Spin conditions in density-matrix bounds: ZnF at 2.6 Å, (9e, 8o)

The bond is stretched from 1.78 to 2.6 Å. H is the Coulomb Hamiltonian of 9 electrons in the 8 natural orbitals of a ²A₁ CASSCF/def2-SVP solution, with 15 inner orbitals (8 a₁, 1 a₂, 3 b₁, 3 b₂) kept full. This finite model is defined by its integrals in double precision, and its lower bounds say nothing about the continuum.

Orbitals (C2v labels; main atomic weights; outer means beyond the valence shells):
1 (a₁): F 2sσ
2 (b₁), 3 (b₂): F 2pπ
4 (a₁): σ; F 2p 72%, Zn 4s 24%
5 (a₁): σ*; Zn 4s 72%, F 2p 19%
6 (a₁): partly outer σ
7 (b₁), 8 (b₂): outer F pπ

The determinant Φ with occupations |22221000⟩ and unpaired spins up lies at −1876.8193 hartree. E is H's lowest doublet eigenvalue, in millihartree (mEh) from there, and −E will be called the correlation energy. How much does each way of imposing the spin tighten the lower bound, and can the bounds order the doublet and the quartet of this H?

Energy bounds are rounded outwards (lower ones down, upper ones up). The gaps and percentages that follow come from the printed numbers.

⟨H⟩ is linear in the one- and two-electron density matrices (the moments), so its minimum under conditions that every state obeys is a lower bound, here certified in interval arithmetic. The minimizing moments are called the optimum. With annihilators a, occupations n = a†a and their total N, ⟨B†B⟩ ≥ 0 for any linear combination B of monomials aa (D), a†a† (Q) or a†a (G). For aaa (T1) or a†aa (T2), the three-electron terms cancel in ⟨B†B + BB†⟩ ≥ 0. T2′ is ⟨B†B + CC†⟩ ≥ 0, where C is of type a†aa and B adds single annihilators to it.

Full CI (616 ²A₁ functions) gives a state Ψ with the leading weights |22221000⟩ 0.963, |22201200⟩ 0.0053, |22211100⟩ 0.0049, |21211110⟩ 0.0041, |22111101⟩ 0.0041, |21121011⟩ 0.0040 and occupations 1.999, 1.984, 1.984, 1.964, 1.005, 0.032, 0.016, 0.016. Ψ proves E ≤ −105.468 and is numerically exact, so a lower bound's gap to that is its own slack. The lowest quartet (⁴A₁, led by |22211100⟩ 0.969, |12221100⟩ 0.015) is at most 560.159 and the lowest sextet (⁶A₁, led by |21211110⟩ 0.489, |22111101⟩ 0.489) is at most 1783.9.

With only ⟨X(N − 9)⟩ = 0, for X = 1 or a†a, every spin is admitted. ⟨X(S_z − 1/2)⟩ = 0 admits every S ≥ 1/2. ⟨S²⟩ = 3/4 can also be put on spin-averaged moments. One can also fix ⟨S²⟩ together with any S_z of the doublet. In the top component, S_z = 1/2, which is Ψ's and has 5 ↑ and 4 ↓ electrons, ⟨S₋S₊⟩ = 3/4 − 1/2×3/2 = 0, so ⟨XS₊⟩ = 0 as well.

Lower bounds on E, with gaps over the correlation energy (– was not run):
imposed | moments | DQG | DQG+T1 | DQG+T1+T2′ | seconds | ⟨S²⟩ at DQG
no spin | 352 | −117.53 (11%) | −109.71 (4.0%) | −105.798 (0.31%) | 0.2/0.4/2.6 | 0.66
S², averaged | 352 | −116.72 (11%) | −109.30 (3.6%) | −105.795 (0.31%) | 0.2/0.4/2.2 | 0.75
S_z = 1/2 alone | 876 | −109.54 (3.9%) | −107.91 (2.3%) | – | 0.8/1.7 | 0.75
S², S_z = 1/2, S₊ | 876 | −109.46 (3.8%) | −107.88 (2.3%) | −105.672 (0.19%) | 0.9/1.6/11 | 0.75

The top component closes 65% of the averaged DQG gap.

Even in the top component, the DQG optimum violates T1, for example on orbitals 4 [σ], 5 [σ*] and 6 [partly outer σ]. For B = a₆↓a₅↓a₄↓ (braces are anticommutators), {B†, B} = n₄↓n₅↓n₆↓ + (1−n₄↓)(1−n₅↓)(1−n₆↓) = 1 − n₄↓ − n₅↓ − n₆↓ + n₄↓n₅↓ + n₄↓n₆↓ + n₅↓n₆↓ has the mean 0.0002 in Ψ, but −0.0008 in that optimum. Alone, this inequality gives E ≥ −109.44, closing 0.5% of the gap.

There too, the DQG optimum violates T2, for example on orbitals 2 [F 2pπ], 6 [partly outer σ] and 7 [outer F pπ]. For B = a†₆↑a₇↓a₂↓, {B†, B} = n₂↓(1−n₆↑)n₇↓ + (1−n₂↓)n₆↑(1−n₇↓) = n₆↑ − n₂↓n₆↑ + n₂↓n₇↓ − n₆↑n₇↓ has the mean 0.0003 in Ψ, but −0.0002 in that optimum. Alone, this inequality gains next to nothing.

With averaged moments, the DQG optimum violates T1, for example on orbitals 4 [σ], 5 [σ*] and 6 [partly outer σ]. For B = a₆↑a₅↑a₄↑, {B†, B} = n₄↑n₅↑n₆↑ + (1−n₄↑)(1−n₅↑)(1−n₆↑) = 1 − n₄↑ − n₅↑ − n₆↑ + n₄↑n₅↑ + n₄↑n₆↑ + n₅↑n₆↑ has the rounded mean 0.000 in the averaged Ψ, but −0.005 in that optimum.

The quartet is bounded with averaged moments and ⟨S²⟩ = 15/4. With the top component's bounds and the two trial energies, that encloses its height above the doublet.
conditions | quartet ≥ | at least | at most
DQG | 477.7 | 477.7 − (−105.468) = 583.168 | 560.159 − (−109.46) = 669.619
DQG+T1 | 513.1 | 513.1 − (−105.468) = 618.568 | 560.159 − (−107.88) = 668.039
DQG+T1+T2′ | 516.5 | 516.5 − (−105.468) = 621.968 | 560.159 − (−105.672) = 665.831
DQG proves that the doublet is the lower of the two in these orbitals, and the last rung pins the splitting to a width of 43.863, or 6.6% of the trial energies' difference.